Ground state of 11 particles with the logarithmic repulsion −ln r on a prolate spheroid

11 identical classical particles lie on the spheroid ρ² + (z/2)² = 1 (ρ is the distance from the z axis). Each of the 55 pairs adds v = −ln r, with r the straight-line distance. Enclose the lowest energy E₀ over all configurations.

Bounds are rounded outwards (lower ones down, upper ones up). Gaps come from the printed bounds.

The tangent in r² at r = 2.97 gives v ≥ −0.58857 − 0.056684r² (rounded outwards). All points lie in a ball of squared radius 4, so Σ_pairs r² ≤ 484, and E₀ ≥ −59.9. A regular 11-gon at ρ = 1 has the distances 0.563, 1.081, 1.511, 1.819, 1.98. Unrounded, they give v = 0.574, −0.0781, −0.413, −0.598, −0.683, so E₀ ≤ −13.1.

The best of 600 numerical descents (point group D3h), with its particles grouped by place on the meridian, and with distances and energies from the unrounded positions:
particles | ρ | z | azimuths φ (°) | nearest r | Σv within
1 | 0 | 2 | – | 0.837 | 0
3 | 0.666 | 1.492 | 0 120 240 | 0.837 | −0.42709
3 | 1 | 0 | 60 180 300 | 1.732 | −1.64792
3 | 0.666 | −1.492 | 0 120 240 | 0.837 | −0.42709
1 | 0 | −2 | – | 0.837 | 0
Pairs between rows add 0.53347 (1 with 2), −2.41416 (1 with 3), −3.80536 (1 with 4), −1.38629 (1 with 5), −5.71550 (2 with 3), −10.25943 (2 with 4), −3.80536 (2 with 5), −5.71550 (3 with 4), −2.41416 (3 with 5), 0.53347 (4 with 5). The total, verified and rounded up, gives E₀ ≤ −36.9509.

Let K(x, x′) = Σ_m K_m(s, s′) cos m(φ − φ′), s being the place on the meridian. If each K_m is a positive semidefinite form in a few functions of s, then Σ_ij K, with i = j included, is a sum of squares. Subtracting it and sharing the one-body terms among the pairs gives E₀ ≥ 55 min [v − 2K(x, x′) + W(x) + W(x′)] with W = −K(x, x)/10. With functions adapted to the trial configuration above, a semidefinite program picks K at sampled positions, and the minimum is then bounded rigorously on small cells that cover all positions. Its dual, the relaxed optimum, is a pair distribution that no configuration need have. The table gives its (uncertified) particle count and mean z in zones cut midway between the rows above. Gaps are relative to 11a|v′(a)| = 11.0, with a = 0.837 the median nearest distance.
functions for m = 0, 1, … | relaxed optimum | lower bound | gap | seconds
4 2 | 3.07 at 2, 1.38 at 0.8, 3.03 at −0.24, 0.44 at −0.85, 3.08 at −2 | −41.76 | 44% | 4.1
6 3 1 | 2.29 at 1.98, 1.58 at 1.22, 3.35 at −0.02, 1.5 at −1.24, 2.28 at −1.98 | −38.23 | 12% | 4.1
8 5 4 2 | 1.78 at 1.96, 2.65 at 1.22, 2.25 at −0.04, 2.72 at −1.28, 1.6 at −1.98 | −37.348 | 3.6% | 4.7
10 8 7 5 3 1 | 1.25 at 1.99, 3 at 1.36, 2.51 at ≈0, 3.01 at −1.36, 1.23 at −1.99 | −37.0276 | 0.70% | 5.3
13 12 10 9 7 6 3 1 | 1.04 at 1.98, 2.99 at 1.47, 2.93 at ≈0, 2.99 at −1.47, 1.05 at −1.98 | −36.9585 | 0.069% | 9.7

Most of the best kernel's gap of 0.0076 is lost in passing from sampled positions to whole cells.

The number n of particles with |z| < 2 cos(3π/8) ≈ 0.765 is 3 in the trial and 2.91 in the best kernel's relaxed optimum. Adding up the table's zones by their means would give 2.93, but the cut runs through a zone. Once n is fixed, pairs with two, one or no particles there can have separate minima. For n = 3 a new kernel gives 3 × (−0.6717591) + 24 × (−0.6718503) + 28 × (−0.6720471) ≥ −36.9571. One more kernel is made for n = 0 to 2 together and one for n = 4 to 11 together (25 s in all), and each n takes the best bound from any kernel, the earlier ones included:
n | E, at least
0 | −36.9455
1 | −36.9476
2 | −36.9534
3 | −36.9571
4 | −36.9475
5 | −36.9332
6 to 11 | −36.9212
Bounds above −36.9509 rule out all but n = 2 and 3 for a ground state. In all, −36.9571 ≤ E₀ ≤ −36.9509, a gap of 0.056% against the tangent's 209%.